Weighted clusters for the transverse-field Ising ferromagnet on the bilayer honeycomb lattice, J = (−0.5, −1), h = 1.2

Spins 1/2 with Pauli matrices X, Y, Z sit on the infinite bilayer honeycomb lattice. Its 2D cell has four sites (A1 to A4), and A2(−1,0) is A2 shifted by (−1,0) cells. Each cell's eight bonds form two symmetry classes:
class 1, J₁ = −0.5: A1–A2, A1–A2(−1,0), A1–A2(0,−1), A3–A4, A3–A4(1,0), A3–A4(0,1) (in a layer, making separate nets)
class 2, J₂ = −1: A1–A4, A2–A3 (rungs, making dimers)
H = Σ J ZᵢZⱼ − h Σ Xᵢ counts each bond once, with h = 1.2. Bound the ground-state energy per site, e.

Bounds are rounded outwards (lower ones down, upper ones up), and a tiny safety margin can shift even round values. Unless stated otherwise, gaps and percentages come from the printed numbers.

Let z₁, z₂ be the means of ⟨ZZ⟩ over each class and x that of ⟨X⟩ over the sites. Then e = −0.75 z₁ − 0.5 z₂ − 1.2 x. A site's X term anticommutes with its half of its bonds, of norm 1.25. Their squares add, so e ≥ −√(1.2² + 1.25²) ≥ −1.7328.

Any state bounds e from above. These repeat a unit along the given cell vectors, perhaps with commuting or disjoint gates on top, so that interval arithmetic can evaluate them on the infinite lattice.
optimized unit | repeated by | e ≤
four unentangled spins | (1,0) (0,1) | −1.5379
four spins with 8 commuting gates exp(−iθSᶻSᶻ), one a bond, in local axes | (1,0) (0,1) | −1.5448
one 16-site cluster | (2,0) (0,2) | −1.5441
one 12-site cluster joined by three 4-site gates | (1,1) (1,−2) | −1.5453

For Anderson's cluster bound, spread one cell's total couplings, −3 for z₁, −2 for z₂ and −4.8 for x, over the matching terms in a cluster, to make an operator W. Averaged over its symmetry copies, ⟨W⟩ = 4e in the ground state, so e ≥ λ/4 for its lowest eigenvalue λ. The weights can be tuned, and other terms added with weights that cancel over equivalent places, since neither changes that average. These are six of 38 clusters tried with tuned weights, each the best trade-off of bound and simplicity in its size range, except V, picked as a weaker contrast:
I, A1 with its four neighbours: A1, A4, A2, A2(−1,0), A2(0,−1)
II, A1 with its four neighbours and two further sites: A1, A2, A4, A2(−1,0), A2(0,−1), A3(−1,0), A3(0,−1)
III, a class-2 bond with its six neighbours: A1, A4, A2, A3, A2(−1,0), A2(0,−1), A3(−1,0), A3(0,−1)
IV, a square with six of its eight neighbours: A1, A2, A3, A4, A1(1,0), A1(0,1), A4(1,0), A4(0,1), A2(−1,0), A2(0,−1)
V, A1 with its four neighbours and six further sites: A1, A4, A2, A2(−1,0), A2(0,−1), A1(1,0), A1(−1,0), A1(0,1), A1(0,−1), A1(1,−1), A1(−1,1)
VI, a square with its eight neighbours: A1, A2, A3, A4, A1(1,0), A1(0,1), A2(−1,0), A2(0,−1), A3(−1,0), A3(0,−1), A4(1,0), A4(0,1)

The table has certified lower bounds on e, with the number of free weights in brackets. The gap is from a row's best bound to the best trial state's energy, relative to that energy's magnitude, 1.5453.
cluster | sites | bonds by class | equal weights | tuned weights | added pair terms | added three-site terms | gap | seconds
I | 5 | 3+1 | −1.6605 | −1.5723 (2) | none free | none free | 1.7% | 0.1
II | 7 | 5+3 | −1.5914 | −1.5572 (7) | −1.5542 (28) | −1.5526 (124) | 0.47% | 1
III | 8 | 6+4 | −1.5777 | −1.5528 (2) | −1.5520 (4) | −1.5519 (11) | 0.43% | 0.6
IV | 10 | 8+4 | −1.5998 | −1.5495 (12) | −1.5478 (60) | not run | 0.16% | 16
V | 11 | 9+1 | −1.7153 | −1.5571 (4) | −1.5494 (15) | −1.5490 (69) | 0.24% | 27
VI | 12 | 10+6 | −1.5753 | −1.5477 (3) | −1.5466 (16) | not run | 0.084% | 4
On VI, tuned weights close 92% of the gap from −1.5753 and added pair terms 3.7%.

Number the sites of IV from 1 to 10. Each row's terms share its weight evenly.
for | terms | equal weight | mean in a ground state of that W | tuned weight
z₁ | 1–2 | −0.375 | 0.814 | −0.61
z₁ | 1–9, 1–10 | −0.75 | 0.531 | −0.28
z₁ | 2–5, 2–6 | −0.75 | 0.756 | −0.89
z₁ | 3–4 | −0.375 | 0.772 | −0.44
z₁ | 3–7, 3–8 | −0.75 | 0.754 | −0.78
z₂ | 1–4 | −0.5 | 0.761 | −0.43
z₂ | 2–3 | −0.5 | 0.864 | −1.13
z₂ | 5–7, 6–8 | −1 | 0.712 | −0.44
x | 1 | −0.48 | 0.449 | −0.64
x | 2 | −0.48 | 0.368 | −1.28
x | 3 | −0.48 | 0.373 | −1.14
x | 4 | −0.48 | 0.555 | −0.41
x | 5, 6 | −0.96 | 0.579 | −0.63
x | 7, 8 | −0.96 | 0.580 | −0.58
x | 9, 10 | −0.96 | 0.832 | −0.12
Equal weights let x be 0.368 on site 2 but 0.832 on the equivalent site 9. Tuning gives these two terms the weights −1.3 and −0.060, and both means become 0.527 in a mixture of the tuned W's lowest states. With these rounded weights, interval Cholesky factorization proves W ≥ −6.1978, so e ≥ −1.5495.

That optimum still tells apart operators that the lattice makes equivalent. Added terms equalize the sets (a) and (b) in turn, each the best of up to four tried, using seven of the 48 further free weights.
set | added terms | mean just before its turn | weight
(a) | Z₁Z₅, Z₁Z₆ | 0.714 | 0.05
(a) | Z₂Z₉, Z₂Z₁₀ | 0.709 | −0.24
(a) | Z₄Z₇, Z₄Z₈ | 0.716 | 0.06
(a) | Z₅Z₆ | 0.719 | 0.03
(a) | Z₇Z₈ | 0.719 | 0.03
(a) | Z₉Z₁₀ | 0.741 | 0.07
(b) | Y₁Y₄ | −0.090 | 0.12
(b) | Y₂Y₃ | −0.103 | −0.34
(b) | Y₅Y₇, Y₆Y₈ | −0.087 | 0.22
The 15 earlier weights are now −0.53, −0.02, −1.04, −0.47, −0.94, 0.2, −2.62, 0.42, −0.15, −2.15, −1.94, −0.09, −0.24, −0.19, −0.04. With this rounding, W ≥ −6.1939, so e ≥ −1.5485, a gain of 0.001. With unrounded weights, the two steps bring 39% and 61% of the gain. The table's −1.5478 comes from a separate certificate, with all 60 free weights tuned to seven decimals.

The best lower bound is the table's entry for VI with added pair terms, whose certificate isn't printed. So −1.5466 ≤ e ≤ −1.5453. Quantum Monte Carlo on 896 sites at temperature 1/10 gives an uncertified −1.5458 ± 0.0004.

Retuning cluster IV, without added terms, at other values of h gives these bounds, beside its uncertified means:
h | e ≥ | z₁ | z₂ | x
0.45 | −1.2907 | 0.97 | 0.97 | 0.18
0.7 | −1.3491 | 0.92 | 0.92 | 0.29
0.95 | −1.4343 | 0.84 | 0.85 | 0.40
1.45 | −1.7000 | 0.56 | 0.60 | 0.68
1.7 | −1.8865 | 0.39 | 0.45 | 0.81
2.2 | −2.3234 | 0.21 | 0.29 | 0.92
Used as a trial state at another h, the original ground state has energy e + (−x)(h − 1.2), which can't be below that row's bound. Since e ≤ −1.5453, h = 1.45 gives x ≤ (−1.7000 + 1.5453)/(−0.25) ≤ 0.619 and h = 0.95 gives x ≥ (−1.4343 + 1.5453)/0.25 ≥ 0.444.